Making a bootstrap see the offset charge of a loop of three Josephson junctions

Superconducting islands 1 and 2 and the ground, 0, are joined by the junctions 1–0 (area 0.5), 1–2 (flux phase π) and 2–0. A junction of the default area, 1, has capacitance C and Josephson energy 0.5, in units of e²/2C. A further capacitance 0.5C joins 1–2. H = 4(n − g)ᵀc⁻¹(n − g) + V, where c is the capacitance matrix in units of C, nⱼ = −i ∂/∂φⱼ counts Cooper pairs, with no cut-off, the offset charges are g = (0.5, 0.5), and
  V = −0.25 cos φ₁ − 0.5 cos φ₂ + 0.5 cos(φ₁ − φ₂).
Bound the ground energy E₀.

Bounds, including those on the charging energy, ε and the shift, are rounded outwards (lower ones down, upper ones up). Gaps and percentages come from the printed numbers.

Here c = [2, −1.5; −1.5, 2.5], so the charging energy at g = 0 is (40n₁² + 48n₁n₂ + 32n₂²)/11. With the offsets it is (40n₁² + 48n₁n₂ + 32n₂² − 64n₁ − 56n₂ + 30)/11. With uⱼ = exp(iφⱼ), n − g has the same commutators as n, so squares alone can't prove more than the ground energy at g = 0. But charges are integers, which makes each of these products P nonnegative:
  n₁(n₁ − 1), n₂(n₂ − 1), (n₁ + n₂ − 1)(n₁ + n₂ − 2), (n₁ − n₂)(n₁ − n₂ − 1)

Subtracting
  1.8n₁(n₁ − 1)
leaves the charging energy (101n₁² + 240n₁n₂ + 160n₂² − 221n₁ − 280n₂ + 150)/55, which is at least 0.45 for all real n. Its offset can only raise the energy, so E₀ ≥ 0.45 + min ε, where ε is the local energy of any exp F under (101n₁² + 240n₁n₂ + 160n₂²)/55 + V. Take
  F = 0.07 cos φ₁ + 0.14 cos φ₂ − 0.62 cos(φ₁ − φ₂)
  ∂₁F = −0.07 sin φ₁ + 0.62 sin(φ₁ − φ₂)
  ∂₂F = −0.14 sin φ₂ − 0.62 sin(φ₁ − φ₂)
  ε = (−117033 − 64160 cos φ₁ − 118492 cos φ₂ + 4949 cos 2φ₁ + 23520 cos(φ₁ + φ₂) + 266080 cos(φ₁ − φ₂) + 31360 cos 2φ₂ + 16492 cos(2φ₁ − φ₂) − 69440 cos(φ₁ − 2φ₂) + 80724 cos(2φ₁ − 2φ₂))/1100000
A sum of squares proves ε ≥ −0.32, so E₀ ≥ 0.13. On the charge states (0, 1), (0, 2), (1, −1), (1, 0), (1, 1),
  H = [6/11, −0.25, 0, 0.25, −0.125; −0.25, 46/11, 0, 0, 0.25; 0, 0, 46/11, −0.25, 0; 0.25, 0, −0.25, 6/11, −0.25; −0.125, 0.25, 0, −0.25, 30/11],
and the vector (−0.96, −0.07, 0.06, 1, 0.06) gives E₀ ≤ 0.276.

Level L imposes ⟨O†O⟩ ≥ 0 on products of up to L of V's exponentials, or up to L − 1 and one charge, and ⟨O†PO⟩ ≥ 0 on products of up to L − 1. The duals are checked exactly. The gap is the distance to the best upper bound, relative to the shift E₀(g) − E₀(0) ≈ 0.353.

L | free moments | lower bound without P | with P | gap | seconds
1 | 20 | −0.17 | 0.15 | 0.30 | 0.03
2 | 98 | −0.09701 | 0.25644 | 0.0015 | 0.4
3 | 248 | −0.0964183 | 0.2569518 | 6.5×10⁻⁶ | 8

A trial state with all |nⱼ| ≤ 15 gives E₀ ≤ 0.2569541. At g = 0, the last bound without P and a similar trial state put E₀(0) in [−0.0964183, −0.0964150], so the shift lies in [0.3533668, 0.3533724]. At level 2 the heaviest term with P is about 1.2 O†PO, with P = n₁(n₁ − 1) and O ≈ 1 + 0.1u₁u₂⁻¹ + 0.1u₁⁻¹u₂, rounded to tenths and without any smaller terms.

kept at level 2 (selected cases) | lower bound | part of the full gain
no P | −0.0971 | 0%
only ⟨P⟩ ≥ 0 | 0.2027 | 84.8%
only single islands' P | 0.2564 | 100%
only P = n₁(n₁ − 1) | 0.2414 | 95.8%
only P = n₂(n₂ − 1) | 0.1808 | 78.6%
only P = (n₁ + n₂ − 1)(n₁ + n₂ − 2) | −0.0971 | 0%
everything | 0.2564 | 100%

The last optimum without P has ⟨n⟩ = g, and its least ⟨P⟩ is ⟨n₁(n₁ − 1)⟩ = −0.23, which no integer charge allows.

As the first offset varies, with the products P shifted to follow it:

g₁ | E₀, from level 2 and a trial state
0 | [0.43376, 0.43464]
0.1 | [0.3732, 0.3747]
0.2 | [0.2900, 0.2919]
0.3 | [0.2475, 0.2492]
0.4 | [0.24684, 0.24771]